First stop band of a dielectric stack of four layers

An infinite stack of period 1 has thicknesses d = 0.1, 0.2, 0.2 and 0.5 and permittivities ε = 5, 4, 1 and 12. Let ν be the period over the vacuum wavelength, and λ = (2πν)². At normal incidence −(p u′)′ = λ w u, with p = 1 and w = ε. Bound the edges ν₁ and ν₂ of the first gap.

Bounds are rounded outwards (lower ones down, upper ones up). Percentages come from the printed numbers, and those after “at least” are rounded down.

The edges are the two lowest antiperiodic eigenvalues λⱼ = 1/xⱼ, and by Hadamard's theorem the period's transfer matrix has (2 + tr T)/4 = Π(1 − λxⱼ). A layer with r = d/p, m = wd and φ² = λrm multiplies (u, pu′) by [[cos φ, r sin φ/φ], [−λm sin φ/φ, cos φ]]. The running product T is a power series with exact rational coefficients, shown here cut short and rounded:

through layer | r | m | T₁₁ | T₁₂ | T₂₁ | T₂₂
1 | 0.1 | 0.5 | 1 − 0.025λ + 0.00010417λ² | 0.1 − 0.00083333λ | −0.5λ + 0.0041667λ² | 1 − 0.025λ + 0.00010417λ²
2 | 0.2 | 0.8 | 1 − 0.205λ + 0.0066708λ² | 0.3 − 0.019167λ | −1.3λ + 0.0855λ² | 1 − 0.185λ + 0.0059708λ²
3 | 0.2 | 0.2 | 1 − 0.485λ + 0.029671λ² | 0.5 − 0.0635λ | −1.5λ + 0.15383λ² | 1 − 0.265λ + 0.013971λ²
4 | 0.5 | 6 | 1 − 2.735λ + 1.5841λ² | 1 − 1.196λ | −7.5λ + 8.3138λ² | 1 − 4.765λ + 2.6675λ²

The full, unrounded product has
(2 + tr T)/4 ≈ 1 − 1.875 λ + 1.062890 λ² − 0.2371913 λ³ + 0.02815678 λ⁴ − 0.002069551 λ⁵ + …

The xⱼ are the Green's operator's eigenvalues, all positive, and Newton's identities give its traces sₙ = Σ xⱼⁿ:
s₁ = Σr Σm/4 = 1×7.5/4 = 1.875
s₂ ≈ 1.875 s₁ − 1.062890 × 2 ≈ 1.389845
s₃ ≈ 1.875 s₂ − 1.062890 s₁ + 0.2371913 × 3 ≈ 1.324615
s₄ ≈ 1.875 s₃ − 1.062890 s₂ + 0.2371913 s₁ − 0.02815678 × 4 ≈ 1.338507
s₅ ≈ 1.875 s₄ − 1.062890 s₃ + 0.2371913 s₂ − 0.02815678 s₁ + 0.002069551 × 5 ≈ 1.388994

Since x₁ ≤ s₁, ν₁ ≥ 0.116 (Lyapunov, Krein). The ratio sₙ/sₙ₋₁ bounds x₁ from below, being a weighted mean of the xⱼ. Likewise the roots of (s₃ − xs₂)(s₅ − xs₄) = (s₄ − xs₃)² are Ritz values, and bound x₁ and x₂ from below. From these s₂ to s₅, x² − 1.48970x + 0.456723 ≈ 0, so x₁ ≥ 1.0580 and x₂ ≥ 0.431. Each leaves less of s₅ for the other: x₁⁵ + x₂⁵ ≤ s₅, with x₂ ≤ x₁, gives x₁ ≤ 1.0657 and x₂ ≤ 0.576. The exact traces confirm all four. Without rounding, in terms of ν = 1/(2π√x), and ending at other traces, against a true gap of about 0.071815 (uncertified, from the roots of 2 + tr T):

last trace | ν₁ | ν₂ | share of the gap proved
1 | ≥ 0.116 | ≥ 0.164 | none
2 | [0.146, 0.185] | ≥ 0.174 | none
3 | [0.151, 0.164] | ≥ 0.181 | 23.7%
4 | [0.1534, 0.1573] | [0.190, 0.369] | 45.5%
5 | [0.15417, 0.15473] | [0.209, 0.243] | 75.6%
6 | [0.154329, 0.154376] | [0.2222, 0.2285] | 94.4%
7 | [0.1543435, 0.1543470] | [0.2254, 0.2266] | 98.9%
8 | [0.1543446, 0.1543449] | [0.22605, 0.22622] | 99.8%
9 | [0.1543446, 0.1543447] | [0.226141, 0.226169] | 99.97%

Nine traces take 16 ms and forbid 0.1543447 < ν < 0.226141, a band 38% as wide as its central frequency. By their upper bounds, the two edges supply at least 56% and 26% of s₁, and 90% and 9.1% of s₃. The travel time is Σ√(rm) ≈ 0.224 + 0.400 + 0.200 + 1.73, so Bragg's condition gives ν ≈ 0.196, inside the gap.